The transverse-field Ising model on an elongated hexagonal pyramid, at Γ = 4

With Pauli matrices on 13 sites, H = C − Γ Σ Xᵢ and C = Σ J ZᵢZⱼ over 24 bonds:
J = −1 on the path 1–2–…–6, the path 7–8–…–12, 1–6, 1–7, 1–13, 2–8, 2–13, 3–9, 3–13, 4–10, 4–13, 5–11, 5–13, 6–12, 6–13, 7–12
Bound the lowest energy E₀.

Bounds are rounded outwards (lower ones down, upper ones up), and the values g(b) are rounded down before they are summed. Errors come from the printed bounds.

C is least, −24, in 2 configurations, such as all up. So −24 − 13×4 = −76 ≤ E₀ ≤ −52, the energy with every X = 1. Give each site half of its bonds' energy, of size at most ½Σ|J|. Xᵢ anticommutes with that, so E₀ ≥ −6×√(4² + 1.5²) − 6×√(4² + 2²) − √(4² + 3²) ≥ −57.465.

No off-diagonal element is positive, so E₀ ≥ min Hψ/ψ over configurations, for any ψ > 0 (Barta). Take ψ = r^(C/2) with r = 0.8803. If flipping site i raises C by 2bᵢ, then Hψ/ψ = Σ g(bᵢ) with g(b) = −b/2 − 4×0.8803ᵇ, which is at least −4.862 at b = 6, −4.403 at 4, −4.229 at 3, −4.1 at 2, −4.022 at 1, −4 at 0, −4.044 at −1, −4.162 at −2, −4.364 at −3, −4.661 at −4, −5.596 at −6. The worst configuration at 7 of the 19 values of C:
C | configurations | down spins of the worst | Hψ/ψ
−24 | 2 | {} | g(6) + 6g(4) + 6g(3) ≥ −56.654
−18 | 12 | {7} | g(6) + 5g(4) + 3g(3) + g(2) + 2g(1) + g(−3) ≥ −56.072
−16 | 24 | {1} | 4g(4) + 5g(3) + 2g(2) + g(1) + g(−4) ≥ −55.64
−8 | 360 | {1,3} | g(4) + 4g(3) + 3g(2) + 2g(1) + g(0) + 2g(−4) ≥ −54.985
−2 | 1224 | {2,6,7} | g(4) + 3g(3) + 3g(2) + 2g(−1) + g(−2) + g(−3) + 2g(−4) ≥ −55.326
4 | 1086 | {2,4,7,9} | g(4) + g(3) + 2g(2) + g(1) + g(0) + g(−1) + g(−2) + 3g(−3) + 2g(−4) ≥ −55.474
18 | 4 | {2,4,6,7,9,11} | g(0) + 3g(−2) + 6g(−3) + 3g(−4) ≥ −56.653
The other 12 values of C give at least −55.851, so Barta's bound is E₀ ≥ −56.654.

The eigenvector certifies −53.77632 ≤ E₀ ≤ −53.77631. It has mean X ≈ 0.96, and weight ≈ 0.0080 on the 2 minima of C. Optimized Barta and Rayleigh bounds, with sizes counted after symmetry, and errors from that upper end relative to the 1.77631 that it gains below −52:
  log ψ ∝ C (1 parameter): −56.648 (162%) and −53.725 (2.9%)
  a weight per bond (4 parameters): −56.464 (151%) and −53.730 (2.6%)
  + ZᵢZⱼ at distance 2 (9 parameters, 0.1 s): −54.287 (29%) and −53.7734 (0.16%)
  + all ZᵢZⱼ (12 parameters, 0.1 s): −54.018 (14%) and −53.77558 (0.041%)
  + any function of each bᵢ (19 parameters, 0.2 s): −53.847 (4.0%) and −53.77621 (<0.01%)
Minimizing ⟨H⟩ subject only to ⟨O†O⟩ ≥ 0 needs no enumeration. It gives −53.857 (4.5%; 39 moments) with O spanned by 1 and single Paulis, −53.857 (4.5%; 87 moments) with bond ZZ too and −53.7793 (0.17%; 583 moments, 1 s) with all bond strings.

The two simple lower bounds at other fields, each retuned:
Γ | anticommutation ≥ | r | Barta ≥ | E₀ ≤
0.25 | −24.23 | 0.53 | −24.35 | −24.11
1 | −27.40 | 0.675 | −27.19 | −25.84
3 | −46.01 | 0.845 | −45.13 | −41.66
10 | −132.30 | 0.9505 | −131.88 | −130.62